Two bosons in a triple well, in one dimension

Two bosons (ħ = m = 1) move in the continuum on the whole line, in the potential v(x) = −2/cosh²(x + 2) − 3/cosh²(x) − 2/cosh²(x − 2). They have the softened dipolar repulsion w(r) = 1/(r² + 1)^(3/2). E is the lowest level, and E′ the second level.

Bounds, including those on v, orbital energies and Onsager's cost, are rounded outwards (lower ones down, upper ones up). Gaps come from the printed numbers.

Cutting the line at ±8 with Neumann conditions can only lower E, and v ≥ −0.001 outside. With one or two particles out there, their repulsion dropped and the rest bounded as below, the energy is at least −2.507 − 0.001 = −2.508 or −2 × 0.001 = −0.002. So a lower bound for |x| < 8 holds on the whole line, up to −2.508.

Inside the cuts, orbitals 1 to 5 have energies of at least −2.507, −1.710, −1.302, −0.558, −0.070. Dropping w gives E ≥ −2 × 2.507 = −5.014.

Onsager: w is positive definite, so the two particles with countercharges 0.3, 1.1 and 0.3 at −2, 0 and 2 have energy ≥ 0, self-terms included. In place of their repulsion, v gains 0.3w(|x + 2|) + 1.1w(|x|) + 0.3w(|x − 2|), at a cost of ½(2 + 0.3² + 1.1² + 0.3²)w(0) + 0.66w(2) + 0.09w(4) ≤ 1.756. The new levels inside the cuts give E ≥ −2 × 1.721 − 1.756 = −5.198, worse than dropping w.

A preliminary trial state gives E ≤ −4.52. Bazley's inequality w ≥ P[P(w + c)⁻¹P]⁻¹P − c holds for any projection P and shift c > 0. If P keeps the orbital products with energy under the cutoff −4.52 + c, all others stay at or above −4.52, and a finite matrix gives the bound. For the orbitals (1,1) alone, ⟨w⟩ ≈ 0.550 would become 1/0.8588 − 0.7 ≈ 0.464 at c = 0.7. The cutoff −3.82 keeps (1,1) and (1,2), where 1/(w + 0.7) ≈ [[0.859, 0], [0, 0.993]]. From unrounded entries and orbital energies, H becomes [[−4.549, 0], [0, −3.909]], which gives −4.549. The best trial state's main configurations in the first eight orbitals have these uncertified weights.
orbitals | energy | in that matrix's lowest state | in the best trial state
(1,1) | −2 × 2.507 = −5.014 | 1.0000 | 0.9547
(1,3) | −2.507 − 1.302 = −3.809 | left out | 0.0333
(2,2) | −2 × 1.710 = −3.420 | left out | 0.0083
(2,4) | −1.710 − 0.558 = −2.268 | left out | 0.0014
(3,3) | −2 × 1.302 = −2.604 | left out | 0.0009
(1,5) | −2.507 − 0.070 = −2.577 | left out | 0.0004
(4,4) | −2 × 0.558 = −1.116 | left out | 0.0002
all others | – | under 0.0005 | 0.0008

Rayleigh–Ritz with walls at ±8 gives upper bounds, and gaps are relative to w's effect, 0.493.
c | cutoff | Neumann states | lower | upper | gap | time
0.7 | −3.82 | 2 | −4.549 | −4.463 | 17% | 40 ms
1.5 | −3.02 | 5 | −4.530 | −4.510 | 4.1% | 40 ms
3 | −1.52 | 18 | −4.5227 | −4.5171 | 1.1% | 40 ms
5 | 0.48 | 54 | −4.5213 | −4.5198 | 0.30% | 70 ms
10 | 5.48 | 163 | −4.52090 | −4.52074 | 0.032% | 0.12 s
30 | 25.48 | 586 | −4.5208631 | −4.5208612 | 0.00039% | 0.53 s
So −4.5208631 ≤ E ≤ −4.5208612. Removing one particle leaves one particle in [−2.50657, −2.50656], costing 2.0142912 to 2.0143031.

The same method encloses the other states.
state | bound without w (inside the cuts) | main orbitals and weight | lower | upper | minus E
second level | −4.217 | (1,2), 95% | −3.8901590 | −3.8901577 | [0.6307022, 0.6307054]
third level | −3.809 | (1,3), 88% | −3.5452113 | −3.5452087 | [0.9756499, 0.9756544]

Other repulsions give:
w | E | E′ − E
0.1/(r² + 1)^(3/2) | [−4.95867, −4.95866] | [0.78116, 0.78118]
0.25/(r² + 1)^(3/2) | [−4.87895, −4.87894] | [0.75637, 0.75639]
0.5/(r² + 1)^(3/2) | [−4.75169, −4.75168] | [0.71419, 0.71421]
1.5/(r² + 1)^(3/2) | [−4.32540, −4.32539] | [0.55614, 0.55616]